Casimir bounds for Fe₇ as a sulfide-bridged trigonal prism with one end capped

Sites 1, 5, 6, 7 are Fe²⁺ (s = 2); sites 2, 3, 4 are Fe³⁺ (s = 5/2). H = Σ J Sᵢ·Sⱼ over 12 bonds (model values, cm⁻¹):
J = 300 on 2–3, 2–4, 3–4
J = 200 on 2–5, 3–6, 4–7
J = 150 on 1–2, 1–3, 1–4, 5–6, 5–7, 6–7
Bound E₀, the lowest of its 135,000 energies, by splitting H into solvable pieces.

Bounds are rounded outwards (lower ones down, upper ones up). Gaps, the slack and its shares come from the printed numbers.

If H is a sum of pieces, E₀ is at least the sum of their lowest eigenvalues. S(A) sums the spins on the sites A, so S(A)² = Σ s(s+1) + 2Σ Sᵢ·Sⱼ. Two such spins of sizes a and b, coupled to c (written a ⊗ b → c), have S(A)·S(B) = [c(c+1) − a(a+1) − b(b+1)]/2. Images are under the 6 symmetries generated by (3 4)(6 7) and (2 3)(5 6).

Minimizing each bond, E₀ ≥ −3×150×2×(5/2 + 1) − 3×300×(5/2)×(5/2 + 1) − 3×200×2×(5/2 + 1) − 3×150×2×(2 + 1) = −17925. That would need S₂·S(1,3,4,5) = −2×7 − 2×8.75 = −31.5, below its minimum −25.

A star is a site with some of its neighbours. A linear program shares the couplings among stars:
  125 S₂·S(1,3,4,5) ≥ −125×(5/2)×(9 + 1) = −3125; likewise S₃·S(1,2,4,6) and S₄·S(1,2,3,7)
  25 S₂·S(1,3,4) ≥ −25×(5/2)×(7 + 1) = −500; likewise S₃·S(1,2,4) and S₄·S(1,2,3)
  75 S₅·S(2,6,7) ≥ −75×2×(13/2 + 1) = −1125; likewise S₆·S(3,5,7) and S₇·S(4,5,6)
Pairs in several pieces get their full J: 125 + 25 = 150 on 1–2; 2×125 + 2×25 = 300 on 2–3; 125 + 75 = 200 on 2–5; 2×75 = 150 on 5–6 (and pairs equivalent by symmetry). So E₀ ≥ −3×3125 − 3×500 − 3×1125 = −14250. No weights do better: ⟨Sᵢ·Sⱼ⟩ = −5 on 1–2, 1–3, 1–4, 2–5, 3–6, 4–7, 5–6, 5–7, 6–7; −7.5 on 2–3, 2–4, 3–4 obeys all such inequalities at this energy. But it makes S(1,2,3,4)² = 32.25 + 2×(−3×5 − 3×7.5) = −42.75, below its minimum 0.75.

Adding triangles and tetrahedra:
  75 S(1,2,3,4)² ≥ 75×(1/2)×(3/2) = 56.25
  75 S(2,3,4)² ≥ 75×(1/2)×(3/2) = 56.25
  75 S(5,6,7)² ≥ 0
  200 S₂·S₅ ≥ −200×2×(5/2 + 1) = −1400; likewise S₃·S₆ and S₄·S₇
Pairs in several pieces get their full J: 2×150 = 300 on 2–3 (and pairs equivalent by symmetry). Subtract the squares' s(s+1) terms, 300×6 + 450×8.75 = 5737.5. So E₀ ≥ 56.25 + 56.25 − 3×1400 − 5737.5 = −9825. Bicliques such as S(1,2)·S(3,4) gain nothing.

S(A)², S(B)² and S(A)·S(B) commute, so mixed pieces are solvable too, bonded or not:
  46 S₁·S(2…7) + 75 S(2…7)² is least at 2 ⊗ 1/2 → 3/2: 46×(−1.5) + 75×0.75 = −12.75
  20 S₂·S(1,3,4,5) + 5 S(1,3,4,5)² is least at 5/2 ⊗ 5 → 5/2: 20×(−15) + 5×30 = −150 [3 images]
  −56 S₅·S(1,3,4) + 16 S(1,3,4)² is least at 2 ⊗ 3 → 5: −56×6 + 16×12 = −144 [3 images]
  −104 S₅·S(3,4) + 34 S(3,4)² is least at 2 ⊗ 3 → 5: −104×6 + 34×12 = −216 [3 images]
  30 S₂·S₅ ≥ −30×2×(5/2 + 1) = −210; likewise S₃·S₆ and S₄·S₇
Pairs in several pieces get their full J: 46 + 2×32 + 20 + 2×10 = 150 on 1–2; 46 + 10 − 56 = 0 on 1–5; 150 + 68 + 32 + 2×20 + 10 = 300 on 2–3; 150 + 30 + 20 = 200 on 2–5; 150 + 10 − 56 − 104 = 0 on 2–6 (and pairs equivalent by symmetry). Subtract the squares' s(s+1) terms, 303×6 + 555×8.75 = 6674.25. So E₀ ≥ −12.75 − 3×150 − 3×144 − 3×216 − 3×210 − 6674.25 = −8847.

Any state's mean energy bounds E₀ from above. A collinear state with 3, 4, 5 down frustrates 1–2, 3–4, 6–7 and gives −2×1875 − 3×1000 − 2×750 − 2×600 + 600 + 750 + 1875 = −6225. In a coupled state Sᵢ acts as gᵢS(A) (projection theorem), with g = 1 at first. Joining A to B adds the energy K times the product S(A)·S(B), where K = Σ J gᵢgⱼ over the bonds between them:
  Align S(1,6) to 4: g = 1/2.
  Align S(4,5) to 9/2: g = 4/9 for s = 2 and 5/9 for s = 5/2.
  S(4,5) with S₇, 9/2 ⊗ 2 → 5/2: product (8.75 − 24.75 − 6)/2 = −11, K = 200×(5/9) + 150×(4/9) = 1600/9, energy −17600/9; g scales by (24.75 − 11)/8.75 = 11/7 and −4/7.
  S₂ with S(4,5,7), 5/2 ⊗ 5/2 → 1: product (2 − 8.75 − 8.75)/2 = −7.75, K = 300×(55/63) + 200×(44/63) = 25300/63, energy −196075/63; g scales by 1/2 and 1/2.
  S(1,6) with S(2,4,5,7), 4 ⊗ 1 → 5: product (30 − 20 − 2)/2 = 4, K = 150×(1/2)×(1/2) + 150×(55/126)×(1/2) + 150×(22/63)×(1/2) + 150×(−2/7)×(1/2) = 75, energy 300; g scales by (20 + 4)/30 = 4/5 and 1/5.
  S(1,2,4,5,6,7) with S₃, 5 ⊗ 5/2 → 5/2: product (8.75 − 30 − 8.75)/2 = −15, K = 150×(2/5) + 300×(1/10) + 300×(11/126) + 200×(2/5) = 4120/21, energy −20600/7.
So E₀ ≤ −17600/9 − 196075/63 + 300 − 20600/7 = −53975/7, with S = 5/2.

method | certified E₀ | relative gap to −8382.2
12 bonds | ≥ −17925.0 | 114%
+ 49 stars | ≥ −14250.0 | 70%
+ 6 triangles and tetrahedra | ≥ −9825.0 | 17%
+ 6 bicliques | ≥ −9825.0 | 17%
13 pieces as above | ≥ −8847.0 | 5.5%
best mixed pieces found (<0.1 s) | ≥ −8838.2 | 5.4%
SDP, ⟨O†O⟩ ≥ 0 for O linear in the spins (6 moments, <0.1 s) | ≥ −9835.8 | 17%
SDP, O quadratic (56 moments, <0.1 s) | ≥ −8556.6 | 2.1%
collinear | ≤ −6225.0 | 26%
coupled | ≤ −7710.7 | 8.0%
matrix-product state (80 multiplets kept, S = 3/2, 0.9 s) | ≤ −8382.2 | 0

Uncertified ⟨Sᵢ·Sⱼ⟩, averaged over images, in the matrix-product state (coupled state in brackets): −0.88 (−1.38) on 1–2, −3.62 (−3.19) on 2–3, −6.08 (−5.84) on 2–5, −2.40 (−1.59) on 5–6. The last split's slack, −8382.2 + 8847 = 464.8, divides among its pieces by how far their means in that state (from unrounded correlations) exceed their minima:
piece | mean | minimum | share with images
−104 S₅·S(3,4) + 34 S(3,4)² | −159.5 | −216 | 36%
−56 S₅·S(1,3,4) + 16 S(1,3,4)² | −89 | −144 | 35%
30 S₂·S₅ | −182.4 | −210 | 18%
20 S₂·S(1,3,4,5) + 5 S(1,3,4,5)² | −138 | −150 | 8%
46 S₁·S(2…7) + 75 S(2…7)² | −2 | −12.75 | 2%
Rounding makes the shares total 99%.